Particular solutions in a convex quadrilateral

The vertices are A(0, 0), B(8, 2), C(5, 3) and D(2, 2), anticlockwise. Enclose the lowest eigenvalues of the continuum −∇² with hard walls.

Bounds are rounded outwards (lower ones down, upper ones up), and the relative error ε is rounded up.

In polar coordinates about a corner, with θ = 0 on the next side and continuous across the polygon, write [ν] = J_ν(2.09r) sin νθ. If ν is a multiple of 180°/angle, this vanishes on both adjacent sides. The sum u of the terms below solves −∇²u = 2.09²u exactly, and is fitted to be small on the walls. Every fit starts from an accurate finite-element estimate of the level.

corner | angle | terms | r, θ at (4.4, 2) | value there
A | 30.96° | 0.03[5.813] | 4.833, 10.4° | −0.0022
B | 32.47° | 0.03[5.543] | 3.600, 18.4° | 0.0101
C | 143.13° | 1.39[1.258] + 0.4[2.515] + 0.48[3.773] + 0.13[5.030] | 1.166, 40.6° | 0.7202
D | 153.43° | 0.78[1.173] − 0.58[2.346] + 0.51[3.519] − 0.2[4.693] + 0.23[5.866] | 2.400, 135.0° | 0.2723

side | u at its midpoint, corner by corner | proved bound on its size along the side
AB | −0.0662 + 0.0541 = −0.0121 | 0.015
BC | 0.0038 − 0.0151 = −0.0113 | 0.015
CD | 0.0041 − 0.0004 = 0.0037 | 0.0064
DA | 0.0035 − 0.0068 = −0.0033 | 0.011

On the disc of radius 0.75 about (4.4, 2), the angular mean of u is 1.0004 J₀(2.09r), whose square integrates to 1.0004²π×0.75²(J₀² + J₁²), with J₀ = 0.4739 and J₁ = 0.5665 at the rim. So ‖u‖ ≥ 0.982. Then ε = (wall maximum)√area/‖u‖ ≤ 0.015√9/0.982 ≤ 0.046, and Moler–Payne puts a level between 2.09²/(1 ± ε), in [4.17, 4.58]. It is λ₁, since finite elements prove λ₂ ≥ 5.74. Longer sums, with the wavenumber refitted, give:

terms | relative error ε | lower | upper | time
16 | 0.027 | 4.24 | 4.49 | 0.2 s
24 | 0.0043 | 4.343 | 4.382 | 0.3 s
32 | 0.0018 | 4.354 | 4.371 | 0.4 s
40 | 8.3×10⁻⁵ | 4.36206 | 4.36279 | 0.4 s
48 | 8.9×10⁻⁶ | 4.362385 | 4.362464 | 0.6 s

With one corner left out and all 32 terms placed at the others, ε is 0.12 without C (ν = 1.258), 0.071 without D (ν = 1.173), 0.00092 without B (ν = 5.543) and 0.00089 without A (ν = 5.813).

Higher levels are enclosed in the same way, and numbered by finite-element bounds on their neighbours.

level | the one before ≤ | the next ≥ | ε, 48 terms | enclosure
2 | 4.37 | 7.72 | 1.3×10⁻⁵ | 5.79393 to 5.79409
3 | 5.80 | 10.0 | 3.4×10⁻⁵ | 7.80813 to 7.80867
4 | 7.81 | 12.6 | 9.0×10⁻⁵ | 10.2299 to 10.2318